First hole band in a continuum model of twisted bilayer WSe₂ at 2°

Take a moiré period of 9.5 nm and a mass of 0.43 mₑ, rounded so that a wave p = (h, j), in reciprocal vectors 60° apart, costs 52|p|² = 52(h² + hj + j²) meV. Summing over g = (1, 0), (−1, 1), (0, −1), and with illustrative couplings, one valley's holes see −16 Σ cos(g·r + 128°) in layer 1 and −16 Σ cos(g·r − 128°) in layer 2. Tunnelling out of layer 2 multiplies by −6 Σ exp(iq·r), over q = (−1/3, −1/3), (2/3, −1/3), (−1/3, 2/3). Bloch vector k has p = k + G + K in layer 1 and k + G − K in layer 2, with K = (1/3, 1/3). G is any reciprocal vector. With bands E₁(k) ≤ E₂(k) ≤ …, bound the first one's width W and the gap Δ = min E₂ − max E₁, and test whether the band is topological.

Bounds not marked as approximate are rounded outwards (lower ones down, upper ones up), scaled squared distances up and margins down. Percentages and bounds on W and Δ come from the printed numbers.

The potential is at least −47.6 and the tunnelling at most 18 in norm, so H ≥ 52|p|² − 65.6. Using that on the waves beyond a cutoff, in the Schur complement, gives a lower matrix to set against Ritz's. At Γ and ±K, combine each wave with its turns by 120°, which takes (1, 0) to (−1, 1), and by 240°, weighted by 1, ωᵐ and ω²ᵐ, with ω = exp(2πi/3). H conserves this rotation index m, and the waves with |p|² ≤ 1/3 give these small matrices:

k | m | layer: diagonal entry | size of coupling | lowest level ≤ | with more waves
Γ | 0 | 1: 52/3 − 16 cos 128° ≈ 27.184; 2: 52/3 − 16 cos 128° ≈ 27.184 | 12 | 15.19 | [13.49, 13.50]
Γ | 1 | 1: 52/3 − 16 cos 248° ≈ 23.33; 2: 52/3 − 16 cos 248° ≈ 23.33 | 6 | 17.33 | [13.23, 13.24]
Γ | 2 | 1: 52/3 − 16 cos 8° ≈ 1.49; 2: 52/3 − 16 cos 8° ≈ 1.49 | 6 | −4.51 | [−7.27, −7.26]
K | 0 | 1: 52/3 − 16 cos 128° ≈ 27.18; 2: 0 | 6√3 | −3.51 | [−10.61, −10.60]
K | 1 | 1: 52/3 − 16 cos 8° ≈ 1.49 | – | 1.49 | [−4.42, −4.41]
K | 2 | 1: 52/3 − 16 cos 248° ≈ 23.33 | – | 23.33 | [18.33, 18.34]

Inversion with the layers swapped gives −K the levels of K, with the same m. In the whole zone |k| ≤ 1/√3, and one lower matrix serves for all levels below 0 if the omitted waves lie higher:

waves | omitted waves at least | upper − lower for E₁ and E₂ at the corners
24 | 52(√(13/3) − 1/√3)² − 65.6 ≈ 52 | up to about 1.2
42 | 52(√(19/3) − 1/√3)² − 65.6 ≈ 130 | up to about 0.040
72 | 52(√(31/3) − 1/√3)² − 65.6 ≈ 296 | up to about 0.00021

The symmetry k → −k, the rotations and a mirror with complex conjugation leave 1/12 of the zone, a triangle with corners Γ = (0, 0), M = (1/2, 0) and K = (1/3, 1/3). Cut it into cells, and let μ ≤ E₁ be the lower matrix's least eigenvalue. For any point c, μ − 52|k − c|² is concave in k, so its least value at the corners bounds the whole cell. With rounded entries, four triangles give E₁ ≥ −11.21:

corners | μ there | c | 52 × squared distance to c | least difference
Γ, (1/4, 0), (1/6, 1/6) | −7.27, −8.37, −8.80 | (0.11, 0.11) | 1.89, 0.85, 0.51 | −9.31
(1/6, 1/6), (1/3, 1/12), K | −8.80, −9.29, −10.61 | (0.29, 0.28) | 2.19, 1.67, 0.37 | −10.99
(1/4, 0), M, (1/6, 1/6) | −8.37, −9.38, −8.80 | (0.36, 0.07) | 1.29, 0.77, 1.46 | −10.26
(1/3, 1/12), M, K | −9.29, −9.38, −10.61 | (0.39, 0.21) | 1.38, 1.73, 0.60 | −11.21

From above, freeze each cell's lowest state at its centre. Its energy is convex in k, so the corners prove E₁ ≤ −6.12:

corners | frozen state's energy there
Γ, (1/4, 0), (1/12, 1/12) | −6.12, −7.36, −7.54
(1/12, 1/12), (1/4, 0), (1/6, 1/6) | −7.28, −7.91, −8.34
(1/6, 1/6), M, K | −7.78, −7.92, −9.68
(1/4, 0), M, (1/6, 1/6) | −7.83, −8.19, −7.95

E₂ is bounded from below like E₁, after adding to the lower matrix a large multiple of the projector on the centre's lowest state, which has rank one. Conversely, E₁ ≤ −10.6003 at K, E₁ ≥ −7.2694 at Γ and E₂ ≤ −5.8188 at M, so Δ ≤ 1.4506 and W ≥ 3.3309. The slack is the distance to that, as a share of it. Now bisect the worst cell repeatedly, each half keeping its parent's bound if that is better. Here the corner values and distances aren't rounded.

triangles, at most | min E₁ ≥ | max E₁ ≤ | min E₂ ≥ | W ≤ | slack | time
4 | −11.16 | −6.12 | −6.89 | 5.04 | 51% | 0.2 s
16 | −10.6043 | −7.2681 | −5.8556 | 3.3362 | 0.16% | 0.7 s
64 | −10.6043 | −7.2681 | −5.8190 | 3.3362 | 0.16% | 1.7 s

So 3.3309 ≤ W ≤ 3.3362 and 1.4491 ≤ Δ ≤ 1.4506 meV. The band is isolated, with Δ/W ≥ 0.43, and has m = 2, 0 and 0 at Γ, K and −K. Up to sign, their sum is the Chern number modulo 3, so it isn't zero.

As the bias (half of which is added to layer 1, and half taken from the last layer) varies from its 0 meV, these are the lowest state's m and the least margin by which it lies below the next:

bias | Γ | K | −K
0 | 2, by 6.2 | 0, by 6.1 | 0, by 6.1
5 | 2, by 7.9 | 0, by 10 | 0, by 1.5
15 | 2, by 16 | 0, by 20 | 1, by 7.4
40 | 2, by 23 | 0, by 43 | 1, by 22
80 | 2, by 24 | 0, by 50 | 1, by 24

So bands 1 and 2 touch at −K between 5 and 15.